Sums of squares for the gap of a 5-state chain with a matrix-product ground state

On an infinite chain with the states |0⟩, |1⟩, |2⟩, |3⟩, |4⟩, Ω has amplitudes ⋯A(s₁)A(s₂)⋯, where
A(0) = [[0,2,0], [0,0,1], [1,0,0]]
A(1) = [[1,0,0], [0,−1,0], [0,0,2]]
A(2) = [[0,0,2], [0,0,0], [0,2,0]]
A(3) = [[0,0,2], [2,0,0], [0,−2,0]]
A(4) = [[0,2,0], [0,0,−1], [2,0,0]]
In H = Σhᵢ, each h projects 2 adjacent sites on the kernel of their density matrix in Ω. Bound the bulk gap Δ.

All bounds are rounded outwards (lower ones down, upper ones up). The percentage width comes from the printed bounds, as does the percentage after “at least”, which is rounded down.

The entries of A(s₁)A(s₂) give the 2-site states that occur in Ω:
(1,1): 4|03⟩ + |11⟩ + 2|20⟩ + 4|24⟩ + 2|30⟩ + 4|34⟩ + 4|43⟩
(1,2): −2|01⟩ + 2|10⟩ + 2|14⟩ + 4|22⟩ − 4|23⟩ + 4|32⟩ − 4|33⟩ − 2|41⟩
(1,3): 2|00⟩ − 2|04⟩ + 2|12⟩ + 2|13⟩ + 4|21⟩ + 4|31⟩ + 2|40⟩ − 2|44⟩
(2,1): |00⟩ + 2|04⟩ − 2|13⟩ + 2|31⟩ − |40⟩ − 2|44⟩
(2,2): 2|02⟩ − 2|03⟩ + |11⟩ + 4|30⟩ + 4|34⟩ − 2|42⟩ + 2|43⟩
(2,3): 2|01⟩ − |10⟩ + |14⟩ + 4|32⟩ + 4|33⟩ − 2|41⟩
(3,1): |01⟩ + 2|10⟩ + 4|14⟩ + 4|23⟩ − 4|33⟩ + 2|41⟩
(3,2): 2|00⟩ + 2|04⟩ + 4|12⟩ − 4|13⟩ − 2|21⟩ + 2|31⟩ + 4|40⟩ + 4|44⟩
(3,3): 2|02⟩ + 2|03⟩ + 4|11⟩ + 2|20⟩ − 2|24⟩ − 2|30⟩ + 2|34⟩ + 4|42⟩ + 4|43⟩
They span 9 of 25 dimensions. Products of length 2 span all 3×3 matrices and 3 sites have exactly 9 zero-energy states. So on any longer stretch those differ only by their end indices, and Ω is the infinite chain's only one. The range of h, split into the parts P that it does not mix, is the orthogonal complement, spanned by these vectors:
P₁: |00⟩ + |12⟩ + |13⟩ − |21⟩ − |40⟩; |04⟩ − |12⟩ + |13⟩ + |31⟩ + |44⟩; |00⟩ + |04⟩ − |12⟩ + |21⟩ − |31⟩ + |40⟩; 2|00⟩ − |04⟩ − |12⟩ − |21⟩; |04⟩ − |12⟩ + |13⟩ − |21⟩ + 2|40⟩ − |44⟩
P₂: |22⟩ + |23⟩ − |32⟩ − 2|41⟩; 2|01⟩ − |10⟩ − |14⟩ + |22⟩ − |33⟩; 2|22⟩ + |33⟩ + 2|41⟩; 2|10⟩ − 2|14⟩ + |23⟩ + |32⟩; 2|01⟩ + |10⟩ + |14⟩ − |22⟩ − 2|23⟩ − |32⟩
P₃: |03⟩ − |24⟩ − |42⟩; |20⟩ + |30⟩ + |42⟩ − |43⟩; |02⟩ + |03⟩ − 2|20⟩; 2|02⟩ + |24⟩ − |34⟩; 2|11⟩ − |20⟩ + |24⟩ − |43⟩; 2|30⟩ − 2|34⟩ + |42⟩ + |43⟩

The transfer map E(X) = ΣA(s)XA(s)ᵀ is [[1,8,8], [4,1,2], [5,8,4]] on X₁₁,X₂₂,X₃₃ and [[−1,0,4], [−4,−2,−1], [6,0,2]] on X₁₂,X₂₃,X₃₁ (likewise transposed). From (x + 4)(x + 3)(x + 2)²(x − 13)(x² − x − 26)² = 0 its top eigenvalue is λ = 13, with left eigenvector L = diag(23, 34, 28) and right R = diag(2, 1, 2). The next in modulus is 5.62, so the correlation length is 1.19.

One site has density matrix [[27,0,0,0,17], [0,38,0,0,0], [0,0,37,9,0], [0,0,9,71,0], [17,0,0,0,48]]/221. A single mode Σₓe^(ikx)(Oₓ − ⟨O⟩)Ω is orthogonal to Ω, so Δ is at most its energy f/S, where f and S are the Fourier sums over all x of ⟨O₀†HOₓ⟩ and of the connected Cₓ = ⟨O₀†Oₓ⟩. Cₓ and S come from unrounded values. The 9 best distinct bounds from the |s⟩⟨t|, with k the best multiple of π/2 or π/3 for each O:
O | ⟨O⟩ | C₀, C₁, C₂ | f | k | S | Δ ≤
|2⟩⟨4| | 0 | 48/221, −56/2873, 0.0112 | 0.276 − 0.00556 cos k | π | 0.293 | 0.961
|3⟩⟨0| | 0 | 27/221, −16/2873, 46/37349 | 0.1059 + 0.001564 cos k | π | 0.1366 | 0.764
|3⟩⟨1| | 0 | 38/221, −16/2873, 0.0103 | 0.1546 − 0.008053 cos k | 0 | 0.1931 | 0.759
|3⟩⟨2| | 9/221 | 0.166, −0.0177, −0.00326 | 0.1540 + 0.002836 cos k | 2π/3 | 0.1932 | 0.790
|3⟩⟨4| | 0 | 48/221, 14/221, 0.0130 | 0.1782 + 0.01069 cos k | 0 | 0.3956 | 0.478
|4⟩⟨0| | 1/13 | 334/2873, −29/2873, 87/37349 | 0.145 − 0.00331 cos k | π | 0.142 | 1.05
|4⟩⟨1| | 0 | 38/221, 55/5746, 0.00264 | 0.1916 + 0.007693 cos k | 0 | 341/1690 | 0.988
|4⟩⟨2| | 0 | 37/221, −56/2873, 0.0112 | 0.1995 − 0.01054 cos k | π | 0.2432 | 0.864
|4⟩⟨3| | 0 | 71/221, 14/221, 0.0130 | 0.3675 − 0.002443 cos k | 0 | 0.4997 | 0.731
Optimizing a plane wave of one tensor B that replaces the A's on 1, 2, 3 sites (36, 180, 900 parameters, 5 s) gives Δ ≤ 0.181, 0.165, 0.164 at k = 0.

Lower bounds. Let εₘ be the least nonzero level of m consecutive terms with open ends. Terms more than 1 apart commute, so their products are ≥ 0, and ‖h‖ ≤ 1. Squaring the block and adding its translates, as Knabe did, then gives Δ ≥ (mεₘ − 1)/(m − 1), which no length below makes positive. More flexibly, a semidefinite program makes Σᵢⱼhᵢhⱼ/(m − |i − j|) − γΣhᵢ/m + Y⊗1 − 1⊗Y ≥ 0 on the block, where Y acts on the excited states of m − 1 terms, within each class of strings that they connect. Over all translates Y cancels and only distant products are missing, so H² ≥ γH and Δ ≥ γ.
m | largest matrix | εₘ ≥ | unknowns in Y | γ | seconds
2 | 42 | 0.1892 | 51 | fails (≈ −0.26) | 0.04
3 | 209 | 0.1871 | 2301 | 0.123 | 7

What mattered at m = 3. Each version of that inequality is limited by a worst block state (uncertified), whose products at distance 0, 1, … add up to about the best γ, in units of its energy. With Y = 0 it has 31, 52, 17% of its energy on successive terms, whereas Y forces equal shares.
version | % of its energy in the leading parts of h | products by distance | γ
Y = 0 | P₁: 35, P₂: 33, P₃: 32 | 1.000, −1.226, 0.037 | none
no products beyond distance 1 | P₃: 38, P₂: 36, P₁: 26 | 1.000, −1.085 | none
full | P₂: 37, P₃: 35, P₁: 28 | 1.000, −0.931, 0.055 | 0.123
The best trial state puts 29, 38, 33% of its energy in P₁, P₂, P₃.

So 0.123 ≤ Δ ≤ 0.164, a width of 25% of the upper bound. The level ε₃ exceeds Δ by at least 14%. A ring of 6 sites has gap 0.162 (uncertified).